The magnetization curve of the spin-(1, 1, ½) Heisenberg branched chain

Each cell n ∈ ℤ has spins aₙ, bₙ and cₙ of lengths 1, 1 and ½ (ħ = 1), and

H = H₀ − h Sᶻ_total, with H₀ = Σₙ [aₙ·cₙ + cₙ·aₙ₊₁ + 0.75 aₙ·bₙ].

Bound M, the ground state's Sᶻ per cell, for h ≥ 0.

Bounds on energies, M and h are rounded outwards (lower ones down, upper ones up). Widths come from the printed bounds.

Let e(h) be the ground-state energy per cell. At h = 0.9, the translates of

K = a₁·c₁ + c₁·a₂ + 0.375 a₁·b₁ + 0.375 a₂·b₂ − 0.45 aᶻ₁ − 0.45 aᶻ₂ − 0.45 bᶻ₁ − 0.45 bᶻ₂ − 0.9 cᶻ₁

add up to H. The lowest sectors of K begin at −2.429 for total Sᶻ = −½ (35 states), −2.99103 for ½ (35), −2.981 for 3/2 (26) and −2.751 for 5/2 (14). So e(0.9) ≥ −2.992.

Below, L ≤ e comes in the same way from clusters of up to eight spins, with optimized weights. These are separate certificates, which are not printed, and L(0.9) = −2.941 improves on the bound from K. A matrix-product state with ⟨H₀⟩ ≤ ε and magnetization m (both rounded safely) gives e ≤ U = ε − hm, rounded up. Reversing all spins shows that M ≥ 0 for h > 0. A ground state at h is a trial state at h′, so (h′ − h)M ≤ U(h) − L(h′), and the best h′ on each side gives the last column. A cluster certificate proves M = 2.5 for h > 3.396.

h | ε | m | U | L | proved M
0 | −2.4696 | 0.5 | −2.4696 | −2.521 | within ±0.53
0.3 | −2.4696 | 0.5 | −2.6196 | −2.642 | 0.32 to 0.54
0.6 | −2.4696 | 0.5 | −2.7696 | −2.788 | 0.42 to 0.58
0.9 | −2.4696 | 0.5 | −2.9196 | −2.941 | 0.46 to 0.78
1.2 | −2.138 | 0.8114 | −3.1116 | −3.151 | 0.56 to 1.12
1.5 | −1.7189 | 1.1218 | −3.4016 | −3.447 | 0.83 to 1.43
1.8 | −1.2433 | 1.4108 | −3.7827 | −3.83 | 1.11 to 1.65
2.1 | −0.8943 | 1.5904 | −4.2341 | −4.275 | 1.34 to 1.81
2.4 | −0.536 | 1.7501 | −4.7362 | −4.777 | 1.53 to 1.93
2.7 | −0.1795 | 1.89 | −5.2825 | −5.322 | 1.68 to 2.04
3 | 0.2563 | 2.0426 | −5.8715 | −5.893 | 1.83 to 2.21
3.3 | 0.9783 | 2.2706 | −6.5146 | −6.533 | 2.07 to 2.46
3.6 | 1.75 | 2.5 | −7.25 | −7.25 | 2.5

The trial states stay at m ≈ 1/2 (1/5 of saturation) from h = 0 to 0.9, but with U − L up to 0.0514 there, M is held only loosely. The trial state at h = 0 has, averaged over n, ⟨aᶻₙ⟩ = −0.550, ⟨bᶻₙ⟩ = 0.730, ⟨cᶻₙ⟩ = 0.319, ⟨aₙ·cₙ⟩ = −0.650, ⟨cₙ·aₙ₊₁⟩ = −0.650 and ⟨aₙ·bₙ⟩ = −1.560.

At h = 0.6, the rows 0.3 and 0.9 give (−2.642 + 2.7696)/0.3 ≤ M ≤ (−2.7696 + 2.941)/0.3. That interval depends on the cluster (a run of sites in the order a₁, b₁, c₁, a₂, …) as follows.

best of up to three clusters of each length, by the sum of both L | L(0.3) | L(0.9) | M(0.6) | width, as a part of saturation | time
a₁…a₂ | −2.823 | −3.033 | 0 to 0.88 | 35% | 0.08 s
c₁…a₃ | −2.701 | −2.996 | 0.22 to 0.76 | 22% | 0.1 s
a₁…c₂ | −2.686 | −2.984 | 0.27 to 0.72 | 18% | 0.3 s
a₁…a₃ | −2.656 | −2.952 | 0.37 to 0.61 | 9.6% | 0.9 s
first table (up to 8 spins) | −2.642 | −2.941 | 0.42 to 0.58 | 6.4% | 1 s

The rounded table can't prove an exactly flat plateau, but it limits how wide one can be. A state of magnetization M has ⟨H₀⟩ ≥ L + hM for every row of the first table. To be a ground state it must lie at or below every trial energy, which is possible only between the fields listed here for chosen values of M.

M | ⟨H₀⟩ ≥ | lowest h | highest h
1/2 | −2.488 | 0 | (−2.138 + 2.488)/(0.8114 − 0.5) ≤ 1.13
3/2 | −1.125 | (−1.125 + 1.7189)/(1.5 − 1.1218) ≥ 1.57 | (−0.536 + 1.125)/(1.7501 − 1.5) ≤ 2.36